Which occupied and virtual blocks of T1 and T2 matter: 8 electrons in 6 orbitals of N-methylacetamide with its N–C3 bond stretched to 2.35 Å

N-methylacetamide (C₃H₇NO, SMILES CNC(C)=O, with its heavy atoms numbered from the left), with its N–C3 bond stretched from 1.35 to 2.35 Å. Its heavy atoms lie in the xy plane. Bond lengths in Å: C3–O 1.21. We keep 8 electrons in 6 localized RHF/6-31G orbitals, and freeze the other 32. Filled in the mean field: 1 = σ(N–C3), 2 = πz(C3–O), 3 = p(O), 4 = pz(N). Empty: 5 = σ*(N–C3–O), 6 = πz*(C3–O).

H = Σ h_pq E_pq + ½ Σ (pq|rs)(E_pq E_rs − δ_qr E_ps), where E_pq = a_p†a_q + b_p†b_q, and a and b annihilate up and down electrons. Our bounds are for this finite model, defined by these rounded integrals, with h_pq = h_qp, (pq|rs) = (qp|rs) = (rs|pq) and all others zero. Repulsion integrals under 3 were replaced by their mean field. All energies are in millihartree.
h11 = −3151, h22 = −3149, h33 = −3231, h44 = −2654, h55 = −2763, h66 = −2628, h13 = 34, h15 = −103, h24 = 13, h26 = 242, h35 = 93, h46 = 6
(11|11) = 572, (11|22) = 244, (11|33) = 240, (11|44) = 516, (11|55) = 452, (11|66) = 295, (22|22) = 598, (22|33) = 581, (22|44) = 177, (22|55) = 376, (22|66) = 514, (33|33) = 697, (33|44) = 180, (33|55) = 379, (33|66) = 474, (44|44) = 635, (44|55) = 370, (44|66) = 206, (55|55) = 500, (55|66) = 432, (66|66) = 556
(12|12) = 3, (13|13) = 10, (14|14) = 76, (15|15) = 124, (16|16) = 8, (23|23) = 27, (25|25) = 10, (26|26) = 154, (35|35) = 76, (36|36) = 13, (45|45) = 16, (46|46) = 6, (56|56) = 22
(11|13) = 18, (11|15) = 113, (11|26) = 46, (11|35) = 64, (11|46) = −20, (22|13) = −10, (22|15) = −72, (22|24) = −7, (22|26) = −109, (22|35) = −81, (22|46) = 23, (33|15) = −64, (33|24) = −9, (33|26) = −141, (33|35) = −132, (33|46) = 20, (44|13) = 26, (44|15) = 137, (44|26) = 24, (44|35) = 51, (44|46) = −41, (55|13) = −11, (55|15) = −10, (55|26) = 43, (55|35) = 39, (66|13) = −24, (66|15) = −92, (66|26) = 18, (66|35) = −12, (66|46) = 24
(12|16) = 4, (12|25) = −4, (12|36) = −3, (12|56) = −6, (13|15) = 30, (13|26) = −17, (13|35) = −10, (13|46) = −4, (14|34) = 6, (14|45) = 26, (14|56) = −7, (15|26) = −18, (15|35) = 6, (15|46) = −20, (16|23) = −4, (16|25) = −6, (16|36) = −3, (16|45) = −3, (16|56) = −12, (23|25) = −6, (23|36) = −14, (23|56) = 12, (24|26) = 10, (24|35) = 5, (25|36) = 10, (25|56) = 8, (26|35) = 85, (34|45) = 4, (35|46) = −5

We want the energy E of the lowest singlet to within 0.15, using only some blocks of the three-index conditions. A block takes each factor from one class of the mean field's orbitals: occupied (o), {1,2,3,4}; virtual (v), {5,6}. The variational 2-RDM (two-electron reduced density matrix) lower bound, or bootstrap, is a semidefinite program. Its unknowns are the one- and two-body moments (expectation values), and it minimizes ⟨H⟩ under conditions that the true state meets. The moments that it finds, the minimizer, need not be those of any state. They can be taken real, and averaged over spin rotations and the changes of orbitals' signs that leave H unchanged. We start with the sum rules ⟨N⟩ = 8, ⟨E_pq N⟩ = 8⟨E_pq⟩ and ⟨S²⟩ = 0, and with ⟨O†O⟩ ≥ 0 for every O that removes two electrons (the P condition), adds two (Q) or moves one (G). At each step we try further conditions, shortlist them, and from that list keep the cheapest that meets the target, or else the cheapest that gains at least nine tenths as much as the best. A new block can be a matrix of its own, or share one with other blocks, which adds the entries between them. If it joins the last matrix that we kept, we count only the rise in cost.

For orbital 1, say, α1 = a1†a1, β1 = b1†b1, α1′ = 1 − α1, n1 = E11, m1 = 2 − n1, S1 is its spin, and z1 projects on zero occupation. A configuration lists the number of electrons in each orbital. The upper bound comes from a trial state, here the lowest singlet eigenvector, at −14413.700. Its main configurations, with their weights rounded down, are 222200 93.5%, 202202 2.2%, 211211 1.7%, 022220 0.99%, 220220 0.33%, 221210 0.21%. Numbers are computed in floating point unless they are called proved. Proved bounds are rounded outwards. Unproved energies and gains can be off by 1 in their last digit, as we round them so that they add up. Working uses the printed numbers, an expectation value given without working uses the unrounded moments, and a 0 may be a small number rounded.

Step 1. P, Q and G give −14415.769, which leaves a gap of 2.069. We show a few of the moments, rounded, in units of 10⁻⁴. We mostly pick ones that differ a lot from the trial state's, or that a test below depends on.
moment | meaning | trial state | minimizer
n6 | electrons in πz*(C3–O) | 717 | 784
z1 | σ(N–C3) empty | 104 | 112
m1n6 | holes in σ(N–C3) times electrons in πz*(C3–O) | 38 | 106
m2n6 | holes in πz(C3–O) times electrons in πz*(C3–O) | 1167 | 1263
E62² | a pair from πz(C3–O) to πz*(C3–O) | −2902 | −3048
E12E65 | electrons from πz(C3–O) to σ(N–C3) and from σ*(N–C3–O) to πz*(C3–O) | 79 | 175
E61E65 | electrons from σ(N–C3) to πz*(C3–O) and from σ*(N–C3–O) to πz*(C3–O) | 5 | 48
Against the trial state, the minimizer changes the terms of H that move no electrons by +4.08. Among the others, it saves most on moving a pair from πz(C3–O) to πz*(C3–O) (−2.24), then a pair from p(O) to σ*(N–C3–O) (−1.71), then a pair from σ(N–C3) to σ*(N–C3–O) (−0.83).

To find the numbered tests, we scan thousands of simple three-index inequalities at the minimizer, and pick a few that it breaks, favouring short ones with a large estimated gain.

Erdahl's T1 condition is ⟨O†O + OO†⟩ ≥ 0 for any sum O of products of three annihilators. The three-body terms cancel.
(1) This tests the amplitude for moving two electrons from σ(N–C3) and σ*(N–C3–O) to πz*(C3–O) with the T1 operators u = a2a6b6, v = a1a2b5 and w = b1a2a5, writing (u,v) for ⟨u†v + vu†⟩.
(u,u) = ⟨α2α6β6 + α2′α6′β6′⟩ = ⟨α2′ − α2′α6 − α2′β6 + α6β6⟩ = 359 − 359 − 273 + 273 = 0
(v,v) = ⟨α1α2β5 + α1′α2′β5′⟩ = ⟨β5 + α1′α2′ − α1′β5 − α2′β5⟩ = 291 + 11 − 118 − 69 = 115
(w,w) = ⟨β1α2α5 + β1′α2′α5′⟩ = ⟨α5 + β1′α2′ − β1′α5 − α2′α5⟩ = 291 + 13 − 118 − 55 = 131
(u,v) = ⟨−a6†b6†b5a1⟩ = −24
(u,w) = ⟨a6†b6†b1a5⟩ = 24
(v,w) = ⟨−a1†b5†b1a5⟩ = −9
For O = 6u + v − w, (O,O) = 36(0) + 115 + 131 + 12(−24) − 12(24) − 2(−9) = −312, which is impossible. The trial state gives 300.

T2 is like T1, but for products of a creator followed by two annihilators.
(2) This tests the amplitude for moving two electrons from πz(C3–O) and σ*(N–C3–O) to σ(N–C3) and πz*(C3–O) with the T2 operators u = b1†a1a5, v = b2†a1a6 and w = b5†a1a5.
(u,u) = ⟨α1β1′α5 + α1′β1α5′⟩ = ⟨α1′ − α1′β1′ − α1′α5 + β1′α5⟩ = 127 − 112 − 127 + 118 = 6
(v,v) = ⟨α1β2′α6 + α1′β2α6′⟩ = ⟨α1′ − α1′β2′ − α1′α6 + β2′α6⟩ = 127 − 13 − 27 + 273 = 360
(w,w) = ⟨α1α5β5′ + α1′α5′β5⟩ = ⟨α5 − α1′α5 + α1′β5 − α5β5⟩ = 291 − 127 + 118 − 166 = 116
(u,v) = ⟨−a6†b1†b2a5⟩ = −54
(u,w) = ⟨b5†b1α1′ − b5†b1α5⟩ = 17 − (−4) = 21
(v,w) = ⟨−a6†b5†b2a5⟩ = 5
For O = 7u + v − w, (O,O) = 49(6) + 360 + 116 + 14(−54) − 14(21) − 2(5) = −290, which is impossible. The trial state gives 326.

A condition's cost is its number of Lagrange multipliers: one for an equation or inequality, and r(r + 1)/2 for each spin block with r rows, which makes 2034 for P, Q and G. Its least eigenvalue is that of its matrix at the current minimizer, in the moments' units, with a row for each distinct product of operators. Its gain is the rise in the bound when we add it and solve again.
condition | cost | least eigenvalue | gain
T1 on ooo | 220 | 9388 | 0.000
T1 on oov | 606 | 3.6 | 0.000
T1 on ovv | 146 | −1.8 | 0.002
T1 on vvv | 3 | 9372 | 0.000
T2 on o†oo | 2380 | −3.4 | 0.005
T2 on o†ov | 2608 | −9.5 | 0.279
T2 on o†vv | 146 | 9347 | 0.000
T2 on v†oo | 606 | 9351 | 0.000
T2 on v†ov | 664 | −2.7 | 0.003
T2 on v†vv | 39 | 90 | 0.000
We keep T2 on o†ov, and the gap falls to 1.790.

Step 2.
moment | meaning | trial state | minimizer
n6 | electrons in πz*(C3–O) | 717 | 778
m2n6 | holes in πz(C3–O) times electrons in πz*(C3–O) | 1167 | 1252
n5n6 | electrons in σ*(N–C3–O) times electrons in πz*(C3–O) | 261 | 344
S5·S6 | spin correlation of σ*(N–C3–O) and πz*(C3–O) | −29 | −49
E62² | a pair from πz(C3–O) to πz*(C3–O) | −2902 | −3032

(3) This tests the amplitude for moving an electron from σ(N–C3) to σ*(N–C3–O) with the T2 operators u = b5†a2a6, v = b1†a2a6 and w = b6†a2a5.
(u,u) = ⟨α2β5′α6 + α2′β5α6′⟩ = ⟨α6 + α2′β5 − α2′α6 − β5α6⟩ = 389 + 70 − 357 − 102 = 0
(v,v) = ⟨β1′α2α6 + β1α2′α6′⟩ = ⟨α2′ − β1′α2′ + β1′α6 − α2′α6⟩ = 358 − 12 + 21 − 357 = 10
(w,w) = ⟨α2α5β6′ + α2′α5′β6⟩ = ⟨α5 − α2′α5 + α2′β6 − α5β6⟩ = 290 − 53 + 269 − 102 = 404
(u,v) = ⟨b5†b1α2′ − b5†b1α6⟩ = −1 − 7 = −8
(u,w) = ⟨−a6†b6†b5a5⟩ = −19
(v,w) = ⟨−a6†b6†b1a5⟩ = −21
For O = 13u + 8v + w, (O,O) = 169(0) + 64(10) + 404 + 208(−8) + 26(−19) + 16(−21) = −1450, which is impossible. The trial state gives 934.

(4) This tests the amplitude for moving two electrons from πz(C3–O) and σ*(N–C3–O) to p(O) and πz*(C3–O) with the T1 operators u = a2a6b6, v = a1a2b5 and w = a1b3a6.
(u,u) = ⟨α2α6β6 + α2′α6′β6′⟩ = ⟨α2′ − α2′α6 − α2′β6 + α6β6⟩ = 358 − 357 − 269 + 269 = 1
(v,v) = ⟨α1α2β5 + α1′α2′β5′⟩ = ⟨β5 + α1′α2′ − α1′β5 − α2′β5⟩ = 290 + 7 − 118 − 70 = 109
(w,w) = ⟨α1β3α6 + α1′β3′α6′⟩ = ⟨α6 + α1′β3′ − α1′α6 − β3′α6⟩ = 389 + 13 − 21 − 77 = 304
(u,v) = ⟨−a6†b6†b5a1⟩ = −21
(u,w) = ⟨−a2†b6†b3a1⟩ = −9
(v,w) = ⟨−a6†b3†b5a2⟩ = −142
For O = 5u + 2v + w, (O,O) = 25(1) + 4(109) + 304 + 20(−21) + 10(−9) + 4(−142) = −313, which is impossible. The trial state gives 217.

From here on we list a block on its own only if its least eigenvalue is negative, and among the six lowest for single blocks. We try only a few shared matrices: up to five that add a block to the last matrix that we kept and, from step 3, up to two that pair new blocks of the other type, T1 or T2. Where there are more to choose from, we compare their least eigenvalues, and favour low ones. We solve with 14 conditions, and list 6.
condition | cost | least eigenvalue | gain
T2 on v†ov | 664 | −1.4 | 0.001
T2 on o†ov and o†oo in one matrix | 7244 | −8.7 | 0.374
T2 on o†ov and o†vv in one matrix | 1298 | −5.2 | 0.092
T2 on o†ov and v†oo in one matrix | 3038 | −8.1 | 0.232
T2 on o†ov and v†ov in one matrix | 3224 | −9.7 | 0.453
T2 on o†ov and v†vv in one matrix | 615 | −5.3 | 0.155
We keep T2 on o†ov and v†ov in one matrix, and the gap falls to 1.337.

Step 3.
moment | meaning | trial state | minimizer
n6 | electrons in πz*(C3–O) | 717 | 759
n5n6 | electrons in σ*(N–C3–O) times electrons in πz*(C3–O) | 261 | 315
S5·S6 | spin correlation of σ*(N–C3–O) and πz*(C3–O) | −29 | −40
E62² | a pair from πz(C3–O) to πz*(C3–O) | −2902 | −2988
E52E63 | electrons from πz(C3–O) to σ*(N–C3–O) and from p(O) to πz*(C3–O) | 887 | 817

We solve with 14 conditions, and list 7.
condition | cost | least eigenvalue | gain
T1 on ovv | 146 | −0.06 | 0.000
T2 on o†ov, v†ov and o†oo in one matrix | 9676 | −7.8 | 0.247
T2 on o†ov, v†ov and o†vv in one matrix | 1874 | −2.8 | 0.087
T2 on o†ov, v†ov and v†oo in one matrix | 4254 | −5.4 | 0.246
T2 on o†ov, v†ov and v†vv in one matrix | 903 | −5.5 | 0.122
T1 on oov and ovv in one matrix | 1312 | −8.0 | 0.034
T1 on ooo and ovv in one matrix | 702 | −5.2 | 0.030
We keep T2 on o†ov, v†ov and v†oo in one matrix, and the gap falls to 1.091.

Step 4.
moment | meaning | trial state | minimizer
m3 | holes in p(O) | 308 | 332
n5 | electrons in σ*(N–C3–O) | 550 | 580
n6 | electrons in πz*(C3–O) | 717 | 749
E62² | a pair from πz(C3–O) to πz*(C3–O) | −2902 | −2971
E62E53 | electrons from πz(C3–O) to πz*(C3–O) and from p(O) to σ*(N–C3–O) | −2458 | −2539
Against the trial state, the minimizer changes the terms of H that move no electrons by +2.89. Among the others, it saves most on moving two electrons from πz(C3–O) and p(O) to σ*(N–C3–O) and πz*(C3–O) (−1.41), then a pair from πz(C3–O) to πz*(C3–O) (−1.07), then a pair from p(O) to σ*(N–C3–O) (−0.74).

We solve with 12 conditions, and list 5.
condition | cost | least eigenvalue | gain
T2 on o†ov, v†ov, v†oo and o†oo in one matrix | 12012 | −6.4 | 0.521
T2 on o†ov, v†ov, v†oo and o†vv in one matrix | 2434 | −1.7 | 0.061
T2 on o†ov, v†ov, v†oo and v†vv in one matrix | 1183 | −2.9 | 0.074
T1 on oov and ovv in one matrix | 1312 | −2.7 | 0.009
T1 on ooo and ovv in one matrix | 702 | −2.7 | 0.011
We keep T2 on o†ov, v†ov, v†oo and o†oo in one matrix, and the gap falls to 0.570.

Step 5.
moment | meaning | trial state | minimizer
m3 | holes in p(O) | 308 | 325
m4 | holes in pz(N) | 33 | 44
n5 | electrons in σ*(N–C3–O) | 550 | 572
E62² | a pair from πz(C3–O) to πz*(C3–O) | −2902 | −2929
E62E53 | electrons from πz(C3–O) to πz*(C3–O) and from p(O) to σ*(N–C3–O) | −2458 | −2515

We solve with 10 conditions, and list 4.
condition | cost | least eigenvalue | gain
T2 on o†ov, v†ov, v†oo, o†oo and o†vv in one matrix | 3554 | −4.1 | 0.432
T2 on o†ov, v†ov, v†oo, o†oo and v†vv in one matrix | 1743 | −4.6 | 0.382
T1 on oov and ovv in one matrix | 1312 | −0.40 | 0.000
T1 on ooo and ovv in one matrix | 702 | 0.26 | 0.000
We keep T2 on o†ov, v†ov, v†oo, o†oo and o†vv in one matrix, and the gap falls to 0.138.

T2′ extends T2 by letting each of its two squares add its own single annihilators, on any of the same orbitals, to O.
These five additions cost 25652, and meet the target. For comparison, P, Q and G would leave 1.428 with all of T1 at a cost of 2695, or 0.055 with all of T2′ at a cost of 30201.

For the conditions that we kept, the Lagrange multipliers write H as a constant plus terms with nonnegative expectation values (a sum-of-squares certificate, too long to print). Rounding them and the trial state, checking in exact arithmetic and rounding the result outwards proves −14413.839 ≤ E ≤ −14413.699.
Evaluating the certificate in the trial state shows where the remaining gap is, rounded so as to add up: 0.007 in Q, 0.007 in G and 0.124 in T2 on o†ov, v†ov, v†oo, o†oo and o†vv in one matrix. The other condition has under 0.001.